Glauber dynamics of the Blume–Capel model on the two-leg ladder

Every site of the two-leg ladder (each site has 2 leg bonds and 1 rung bond) has a spin +, 0 or −. A configuration's weight has a factor 10/9 per leg bond that is ++ or −− (its inverse if +−) and 6 per rung bond that is ++ or −− (its inverse if +−). At rate 1 each site is redrawn given the rest. Bound the generator's least nonzero decay rate Δ, for all large periodic systems whose length is a multiple of 6 cells.

All bounds and ranges are rounded outwards (lower limits down, upper ones up). The percentage width comes from the printed bounds.

Dobrushin's bound. A one-site difference between two coupled copies heals at rate 1. It spreads to a neighbour no faster than its influence, the total variation by which it changes that neighbour's law. So Δ ≥ 1 − Σ influence. Throughout, outside neighbours are treated as independent, even if shared or adjacent, which only adds cases. A site's law, as one neighbour (the partner) changes, with one row for each value of its odds, up to symmetry:
other neighbours | odds +:0:− without the partner | odds if the partner is +, 0, − | influence (decimals rounded up)
leg bond:
leg 0, rung 0 | 1:1:1 | 100:90:81, 1:1:1, 81:90:100 | 19/271
leg 0, rung + | 36:6:1 | 400:60:9, 36:6:1, 729:135:25 | 0.0329
leg +, rung − | 25:135:729 | 2500:12150:59049, 25:135:729, 1:6:36 | 0.0360
leg +, rung 0 | 100:90:81 | 10000:8100:6561, 100:90:81, 1:1:1 | 0.0722
leg +, rung + | 400:60:9 | 40000:5400:729, 400:60:9, 36:6:1 | 0.0300
rung bond:
leg +− | 1:1:1 | 36:6:1, 1:1:1, 1:6:36 | 35/43
leg +0 | 100:90:81 | 400:60:9, 100:90:81, 25:135:729 | 0.8248
leg ++ | 10000:8100:6561 | 40000:5400:729, 10000:8100:6561, 2500:12150:59049 | 0.8333
With the largest influences rounded up, 1 − (2·0.0722 + 1·0.8333) gives Δ ≥ 0.0223.

Pairs. Minus the generator is a sum H of projectors hₓ = 1 − (conditional average over site x), which commute unless adjacent, so H² ≥ H + Σ{h,h′} over bonds. Also {h,h′} ≥ −c(h + h′), with c the two sites' maximal correlation given the rest. The largest distinct values:
bond | their odds without each other | joint weights | c²
leg | 100:90:81, 100:90:81 | [[10000,8100,6561], [8100,7290,6561], [6561,6561,6561]] | 0.00486
leg | 100:90:81, 1:1:1 | [[10000,9000,8100], [8100,8100,8100], [6561,7290,8100]] | 0.00489
leg | 100:90:81, 81:90:100 | [[10000,10000,10000], [8100,9000,10000], [6561,8100,10000]] | 0.00486
leg | 1:1:1, 1:1:1 | [[100,90,81], [90,90,90], [81,90,100]] | 361/73441
rung | 10000:8100:6561, 81:90:100 | [[29160000,5400000,1000000], [3936600,4374000,4860000], [531441,3542940,23619600]] | 0.660
rung | 100:90:81, 1:1:1 | [[3600,600,100], [540,540,540], [81,486,2916]] | 0.661
rung | 100:90:81, 81:90:100 | [[291600,54000,10000], [43740,48600,54000], [6561,43740,291600]] | 0.662
rung | 1:1:1, 1:1:1 | [[36,6,1], [6,6,6], [1,6,36]] | 1225/1849
So c ≤ 19/271 on leg bonds and 35/43 on rung bonds. Then 1 − (2·19/271 + 1·35/43) gives Δ ≥ 0.0458.

The coefficient of h may depend on the other sites, which h leaves alone. An exact check shows {h,h′} + ah + a′h′ ≥ 0 with these a, listed by the site's odds without its partner, for partner +, 0, −:
leg bond: 400:60:9 → 0.018, 0.02, 0.02; 729:135:25 → 0.023, 0.02, 0.028; 100:90:81 → 0.07, 0.071, 0.07; 25:135:729 → 0.028, 0.02, 0.023; 36:6:1 → 0.021, 0.022, 0.022; 81:90:100 → 0.07, 0.071, 0.07; 1:1:1 → 0.071, 0.07, 0.071; 1:6:36 → 0.022, 0.022, 0.021; 9:60:400 → 0.02, 0.02, 0.018
rung bond: 10000:8100:6561 → 0.862, 0.759, 0.843; 100:90:81 → 0.858, 0.756, 0.855; 6561:8100:10000 → 0.843, 0.759, 0.862; 1:1:1 → 0.855, 0.759, 0.855; 81:90:100 → 0.855, 0.756, 0.858
Over its bonds, a site's a add up, for example, to 0.02 + 0.023 + 0.855 = 0.898 amid leg +−, rung +; 0.071 + 0.071 + 0.756 = 0.898 amid leg +0, rung 0; 0.07 + 0.07 + 0.759 = 0.899 amid leg +−, rung 0; 0.02 + 0.022 + 0.855 = 0.897 amid leg +0, rung −; 0.023 + 0.02 + 0.855 = 0.898 amid leg +−, rung −; 0.02 + 0.022 + 0.855 = 0.897 amid leg 0−, rung +; 0.071 + 0.071 + 0.756 = 0.898 amid leg 0−, rung 0. The largest possible sum is 0.899, so Δ ≥ 0.101.

Clusters. A semidefinite program shares the products in H² among the bonds and the connected sets of k sites, so that each set's Σb{h,h′} + Σah is ≥ 0 for every boundary. Then Δ ≥ 1 − Σa, summed over the sets that contain a site.
k | shapes | boundary cases | Δ ≥ (each a constant) | Δ ≥ (each a depends on the neighbours) | unknowns in the latter | seconds
2 | 2 | 60 | 0.0458 | 0.103 | 42 | 0.1
3 | 2 | 330 | 0.0954 | 0.123 | 161 | 5
Without the positive products of non-neighbours, k = 3 gives 0.119.

Upper bound. Δ ≤ ⟨H²⟩/⟨H⟩ for any test function. Take Σεₓuₓ, with u = 1, 0, −1 on +, 0, − and ε of one sign. With dₓ = hₓuₓ, the ratio is 1 + 2Σ_bonds Re(ε*ε′)⟨dd′⟩/Σ_sites |ε|²⟨d²⟩. Each average lies between its extremes over all boundary conditions of a surrounding patch:
patch | ⟨d²⟩ | ⟨dd′⟩ leg | ⟨dd′⟩ rung | Δ ≤
6 sites (0.02 s) | 0.2726 to 0.2731 | −0.00814 to −0.00785 | −0.2206 to −0.2201 | 0.137
10 sites (0.05 s) | 0.272855 to 0.272866 | −0.007919 to −0.007917 | −0.22038 to −0.22036 | 0.135
12 sites (0.2 s) | 0.272856 to 0.272865 | −0.007919 to −0.007918 | −0.220371 to −0.220368 | 0.135
Per cell, the last is 1 + (−4·0.007918 − 2·0.220368)/(2·0.272865). So 0.123 ≤ Δ ≤ 0.135, a width of 8.9% of the upper bound.